Ising model on the Cairo pentagonal lattice, with J₁, J₂, J₃ and J₄

The infinite Cairo pentagonal lattice has sites (0,0), (4,4) of type A and (1,−3), (−3,−1), (3,1), (−1,3) of type B, repeated with periods (8,0) and (0,8), with metric R² = x² + y². Each site has a spin σ = ±1, and H = Σ J σᵢσⱼ, counting each pair once, with couplings labelled by symmetry class.

class | R² | example | pairs per site
1 | 8 | (5,−1) to (3,1), B–B | 1/3
2 | 10 | (0,0) to (3,1), A–B | 4/3
3 | 20 | (3,1) to (−1,3), B–B | 4/3
4 | 26 | (0,0) to (1,5), A–B | 4/3

Bound the ground-state energy per site, E₀, for (J₁, J₂, J₃, J₄) = (3, 3, 2, 1), (4, −2, 2, −1), (3, −1, 2, −2), (3, 1, 2, 2) and (2, 2, 2, −1).

With spatial averages C = ⟨σᵢσⱼ⟩, the energy per site is E = (1/3)J₁C₁ + (4/3)J₂C₂ + (4/3)J₃C₃ + (4/3)J₄C₄. An inequality that holds in every state of a small cluster can be averaged over all the cluster's symmetry images. That makes it a linear constraint on these moments in any configuration, periodic or not. Below, a, b, c, … are the values on a cluster's sites, in order, and brackets give the classes of their pairs. Each step adds a constraint that the last optimum violates, and minimizes E again. The steps were picked from a wider search, with the final certificate known.

For (3, 3, 2, 1), E = C₁ + 4C₂ + (8/3)C₃ + (4/3)C₄. Term by term, E ≥ −9 at the moments (C₁, C₂, C₃, C₄) = (−1, −1, −1, −1).
On the right triangle a (0,0), b (3,1), c (−1,3) [ab, ac in class 2; bc in 3], ⟨(a+b+c)²⟩ = 3 + 4C₂ + 2C₃ ≥ 1, as the sum is odd, so L₁ = 1 + 2C₂ + C₃ ≥ 0. It was −2 at the last optimum; now linear programming gives E ≥ −5 at (−1, 0, −1, −1).
On the triangle a (0,0), b (3,1), c (1,5) [ab in 2; bc in 3; ac in 4], (a+b+c)² ≥ 1 gives L₂ = 1 + C₂ + C₃ + C₄ ≥ 0. It was −1; now E ≥ −11/3 at (−1, −1, 1, −1).
On (5,−1), (0,0), (3,1) [ac in 1; bc in 2; ab in 4], (a+b+c)² ≥ 1 gives L₃ = 1 + C₁ + C₂ + C₄ ≥ 0. It was −2, but (−1, 0, −1, 0) still reaches −11/3.
On (3,1), (−1,3), (1,5) [bc in 1; ab, ac in 3], (a+b+c)² ≥ 1 gives L₄ = 1 + C₁ + 2C₃ ≥ 0. It was −2; now E ≥ −3 at (−1/3, −1/3, −1/3, −1/3).
The certificate is E + 3 = (4/3)L₁ + (2/3)L₂ + (2/3)L₃ + (1/3)L₄, in which no term is negative. From above, a search of periodic cells suggests σ = +1 only where y ≡ 1, 3 mod 6 (18-site cell). Per cell 4 of 6, 16 of 24, 16 of 24 and 16 of 24 pairs are antiparallel, which matches the optimum, so E₀ = −3.
Relative to the ordering energy (a uniformly random configuration’s energy minus this one’s), 3, the gap went 200%, 67%, 22%, 22%, 0, and dropping one constraint reopens it to 59% (L₁), 18% (L₂), 22% (L₃) or 22% (L₄). For general couplings the multipliers are (2J₂ − 2J₄)/3 on L₁, (4J₃ + 10J₄ − 2J₁ − 2J₂)/9 on L₂, (2J₁ + 2J₂ − 4J₃ + 2J₄)/9 on L₃ and (J₁ − 2J₂ + 4J₃ − 2J₄)/9 on L₄. Varying J₃ alone, the proof holds for 5/4 ≤ J₃ ≤ 7/2. Below 5/4 the structure is beaten by σ = +1 on type A and σ = −1 on type B, with moments (1, −1, 1, −1). Above 7/2 it is beaten by σ = +1 only where x − y ≡ 2 mod 4 (6-site cell), with moments (1, 0, −1, 0).

For (4, −2, 2, −1), E = (4/3)C₁ − (8/3)C₂ + (8/3)C₃ − (4/3)C₄. With L₁ to L₄, E ≥ −16/3 at (−1, 1, 0, 1).
On the sites of L₁, (b+c−a)² ≥ 1 gives L₅ = 1 − 2C₂ + C₃ ≥ 0. It was −1; now E ≥ −4 at (−1, 1/2, 0, 1).
On the sites of L₂, (b+c−a)² ≥ 1 gives L₆ = 1 − C₂ + C₃ − C₄ ≥ 0. It was −1/2; now E ≥ −10/3 at (−1, 1/2, 0, 1/2).
On the sites of L₃, (a−b+c)² ≥ 1 gives L₇ = 1 + C₁ − C₂ − C₄ ≥ 0. It was −1; now E ≥ −8/3 at (−1/3, 1/3, −1/3, 1/3).
The certificate is E + 8/3 = (2/3)L₄ + (2/3)L₅ + (2/3)L₆ + (2/3)L₇. Take σ = +1 only where y ≡ 1 mod 6 (18-site cell). Per cell 4 of 6, 8 of 24, 16 of 24 and 8 of 24 pairs are antiparallel, which matches the optimum, so E₀ = −8/3.
Relative to the ordering energy, 8/3, the gap went 100%, 50%, 25%, 0, and dropping one constraint reopens it to 50% (L₄), 33% (L₅), 20% (L₆) or 25% (L₇). As C₂ = 1/3 + (1/6)L₄ − (1/2)L₅ + (1/6)L₆ − (1/6)L₇, any configuration within ε of E₀ has 1/3 − (3/4)ε ≤ C₂ ≤ 1/3 + (1/4)ε.

For (3, −1, 2, −2), E = C₁ − (4/3)C₂ + (8/3)C₃ − (8/3)C₄. With L₁ to L₇, E ≥ −31/9 at (−1/3, −1/3, −1/3, 1).
On a (0,0), b (5,−1), c (4,4), d (−1,3) [da in 2; ab, bc, cd in 4], one of a = b, b = c, c = d, d ≠ a must fail. Their failure rates obey 3(1 − C₄)/2 + (1 + C₂)/2 ≥ 1, or L₈ = 2 + C₂ − 3C₄ ≥ 0. It was −4/3; now E ≥ −3 at (−1/3, 0, −1/3, 2/3).
The certificate is E + 3 = (2/3)L₄ + (4/3)L₆ + (1/3)L₇ + (1/3)L₈. Take σ = −1 only where y ≡ 0, 1, 5, 11, 15, 16, 19, 20, 21 mod 24 (18-site cell). Per cell 4 of 6, 12 of 24, 16 of 24 and 4 of 24 pairs are antiparallel, which matches the optimum, so E₀ = −3.
Relative to the ordering energy, 3, the gap went 15%, 0, and dropping one constraint reopens it to 22% (L₄), 22% (L₆), 11% (L₇) or 15% (L₈). The simpler choice of σ = +1 only at (5,−1), (0,0), (−5,1), (7,3), (1,5), with periods (8,8), (8,−8) (12-site cell) has moments (−1, −1/2, 0, 1/2), so the certificate's nonzero term is L₆ = 1, and it lies (4/3)·1 = 4/3 above the lower bound.

For (3, 1, 2, 2), E = C₁ + (4/3)C₂ + (8/3)C₃ + (8/3)C₄. With L₁ to L₈, E ≥ −31/9 at (−1/3, 1/3, −1/3, −1).
On a (0,0), b (−1,3), c (4,4), d (5,−1) [ab in 2; bc, cd, da in 4], one of a = b, b ≠ c, c ≠ d, d ≠ a must fail. Their failure rates obey (1 − C₂)/2 + 3(1 + C₄)/2 ≥ 1, or L₉ = 2 − C₂ + 3C₄ ≥ 0. It was −4/3; now E ≥ −3 at (−1/3, 0, −1/3, −2/3).
The certificate is E + 3 = (4/3)L₂ + (1/3)L₃ + (2/3)L₄ + (1/3)L₉. Take σ = −1 only where y ≡ 0, 1, 4, 7, 8, 11, 15, 17, 21 mod 24 (18-site cell). Per cell 4 of 6, 12 of 24, 16 of 24 and 20 of 24 pairs are antiparallel, which matches the optimum, so E₀ = −3.
Relative to the ordering energy, 3, the gap went 15%, 0, and dropping one constraint reopens it to 22% (L₂), 11% (L₃), 22% (L₄) or 15% (L₉). For general couplings the multipliers are (6J₂ + 4J₃ + 2J₄ − 2J₁)/9 on L₂, (2J₁ + 3J₂ − 4J₃ + J₄)/9 on L₃, (J₁ − 3J₂ + 4J₃ − J₄)/9 on L₄ and (J₄ − J₂)/3 on L₉. Varying J₃ alone, the proof holds for 1/2 ≤ J₃ ≤ 11/4. Below 1/2 the structure is beaten by σ = +1 on type A and σ = −1 on type B, with moments (1, −1, 1, −1).

For (2, 2, 2, −1), E = (2/3)C₁ + (8/3)C₂ + (8/3)C₃ − (4/3)C₄. With L₁ to L₉, E ≥ −14/5 at (1/5, −1/5, −3/5, 3/5).
On a (1,−3), b (−3,−1), c (0,0), d (−5,1), e (3,1), f (−4,4), g (1,5), add these lines, whose means follow the arrows:
  −bd → −C₁
  ac + bc → 2C₂
  ab + ae + eg → 3C₃
  −(bf + cd + cg + fg) → −4C₄
  dg − ad → 0, in a further class 7, with R² = 52
Over 2⁷ states the least sum is −4, so L₁₀ = 4 − C₁ + 2C₂ + 3C₃ − 4C₄ ≥ 0. It was −4/5; now E ≥ −58/21 at (−1/7, −2/7, −3/7, 4/7).
The certificate is E + 58/21 = (23/21)L₁ + (5/7)L₄ + (8/21)L₈ + (1/21)L₁₀. Take σ = −1 only at (5,−9), (−8,−8), (11,−7), (−1,−5), (4,−4), (−7,−3), (5,−1), (13,−1), (0,0), (8,0), (−5,1), (3,1), (−9,3), (4,4), (9,5), (−3,7), (−8,8), (3,9), (−9,11), (7,11), (−4,12), (12,12), (−7,13), (1,13), with periods (24,0), (0,24) (54-site cell). Per cell 12 of 18, 48 of 72, 48 of 72 and 16 of 72 pairs are antiparallel, and the moments are (−1/3, −1/3, −1/3, 5/9), so −58/21 ≤ E₀ ≤ −74/27. The gap, (1/21)·(4/9) = 4/189, comes from L₁₀ = 4/9. The search did not close it.
Relative to the ordering energy, 74/27, the gap went 2.2%, 0.77%, and dropping one constraint widens it to 54% (L₁), 22% (L₄), 12% (L₈) or 2.2% (L₁₀). The simpler choice of σ = +1 only at (5,−1), (0,0), (−5,1), (7,3), (1,5), with periods (8,8), (8,−8) (12-site cell) has moments (−1, −1/2, 0, 1/2), so the certificate's nonzero term is L₁₀ = 2, and it lies (1/21)·2 = 2/21 above the lower bound.

The searches whose results were kept took 0.1 s, with candidate clusters and inequalities already listed.